Ground-state bootstrap of a soft mode with two components

On the whole of ℝ², with ħ = 1, H = ½(p_x² + p_y²) + V and
  V = −0.5(x² + y²) + 0.25(x² + y²)² + 0.5x²y² + 0.5x².
Bound the ground energy E₀ on both sides.

Bounds, including derived ones, are rounded outwards (lower ones down, upper ones up). Widths, growth factors and percentages come from the printed numbers, and keep two significant digits.

Expanded, V = 0.25x⁴ + x²y² + 0.25y⁴ − 0.5y². The ground state is invariant under y → −y and x → −x. The partial derivatives of V are
  V_x = x³ + 2xy²
  V_y = 2x²y + y³ − y
Stationarity, ⟨[H, O]⟩ = 0, gives
  O = xp_x: ⟨p_x²⟩ = ⟨x⁴⟩ + 2⟨x²y²⟩
  O = yp_y: ⟨p_y²⟩ = 2⟨x²y²⟩ + ⟨y⁴⟩ − ⟨y²⟩
So E₀ = ⟨ε⟩, with ε = 0.75x⁴ + 3x²y² + 0.75y⁴ − y².

Every state has ⟨O†O⟩ ≥ 0, and the ground state also has ⟨O†[H, O]⟩ ≥ 0, as O cannot lower its energy. For O = ∂_x + W, with a polynomial W, these are ⟨P⟩ ≥ 0 and ⟨N⟩ ≥ 0, where
  P = xV_x + W² − W_x, N = ½V_xx − 2WV_x + 0.5|∇W|², and likewise in the other variables.

From below:
  O = ∂_x + 1.1x: P₁ = x⁴ + 2x²y² + 1.21x² − 1.1
  O = ∂_y + 0.6y: P₂ = 2x²y² + y⁴ − 0.64y² − 0.6
  ε − 0.5P₁ − 0.5P₂ = 0.25x⁴ + x²y² + 0.25y⁴ − 0.605x² − 0.68y² + 0.85
This equals 0.37 + 0.56x²y² + vᵀGv, where the positive pivots of G's Gaussian elimination show that it is a sum of squares:
  v = (y², x², 1), G = [0.25, 0.22, −0.34; 0.22, 0.25, −0.3025; −0.34, −0.3025, 0.48], pivots ≈ 0.25, 0.056, 0.017
Hence E₀ ≥ 0.37.

From above:
  O = ∂_x + 2x: N₃ = −4x⁴ − 8x²y² + 1.5x² + y² + 2
  O = ∂_y + 1.9y: N₄ = −7.6x²y² − 3.8y⁴ + x² + 5.3y² + 1.305
  −ε − 0.24N₃ − 0.23N₄ = 0.21x⁴ + 0.668x²y² + 0.124y⁴ − 0.59x² − 0.459y² − 0.78015
This equals −1.22 + 0.35x²y² + vᵀGv:
  v = (y², x², 1), G = [0.124, 0.159, −0.2295; 0.159, 0.21, −0.295; −0.2295, −0.295, 0.43985], pivots ≈ 0.12, 0.0061, 0.015
Hence E₀ ≤ 1.22.

Give weight 1 to x and y and weight 2 to each momentum. Both conditions, for all O up to a total weight, and stationarity, for products of two such O, form a semidefinite program in the moments. Its least and greatest ⟨H⟩ bound E₀, and its duals are checked exactly. The width between the bounds is relative to the zero-point energy, E₀ − min V ≈ 1.03.

constraints | free moments | lower | upper | width | seconds
⟨V⟩ with position moments only | 5 | −0.2501 | none | — | 0.02
weight 2, without ⟨O†[H, O]⟩ ≥ 0 | 5 | 0.421 | none | — | 0.03
weight 2 (8 operators) | 5 | 0.421 | 1.200 | 0.76 | 0.05
weight 3 (16 operators) | 10 | 0.7750 | 0.840 | 0.063 | 0.07
weight 4 (30 operators) | 16 | 0.780193 | 0.7816 | 0.0014 | 0.2
weight 5 (50 operators) | 25 | 0.78022831 | 0.7802319 | 3.5×10⁻⁶ | 0.3
weight 6 (80 operators) | 35 | 0.78022841 | 0.78022846 | 4.9×10⁻⁸ | 0.9

Trial states give E₀ ≤ 0.795 (Hartree product) and E₀ ≤ 0.78022843 (44 oscillator states a variable). The bootstrap's upper bound passes the first at weight 4.

With constraints left out at weight 4, each bound's distance from the opposite end of the best interval, [0.78022841, 0.78022843], grows by the factor in brackets:

restriction | lower | upper
no product of two momenta | 0.77994 (×8.1) | 0.7818 (×1.1)
no O above weight 2 mixes variables | 0.764 (×460) | 0.868 (×64)
⟨O†[H, O]⟩ ≥ 0 only to weight 3, stationarity kept | 0.7750 (×150) | 0.840 (×44)
⟨O†O⟩ only to weight 3 | 0.7759 (×120) | 0.805 (×18)
no O of weight 4 acts on x | 0.7781 (×60) | 0.823 (×31)

The same constraints bound other means. The further columns are uncertified.

mean of | certified at weight 4 | a loose optimum at weight 2, without ⟨O†[H, O]⟩ ≥ 0 | Hartree product state
x² | [0.3646, 0.3663] | 0.44 | 0.35
y² | [0.5132, 0.5169] | 0.88 | 0.50
x²y² | [0.1593, 0.1610] | 0 within 10⁻⁴ | 0.18
x⁴ | [0.3793, 0.3821] | 0.57 | 0.35
p_x² | [0.7004, 0.7017] | 0.57 | 0.71

O = y − 0.07x²y − 0.05y³ has zero mean, ⟨O[H, O]⟩ ≤ 0.4096 and ⟨O²⟩ ≥ 0.426, so E₁ − E₀ ≤ 0.962 (diagonalization gives 0.953). A Gaussian with variances 0.35 and 0.47 gives E₀ ≤ 0.8102, above the best upper bound by 2.9% of the zero-point energy. The harmonic approximation min V + ½Σω, with min V ≈ −0.25 and ω ≈ 1.41, 1.41, gives 1.16, which is provably too high.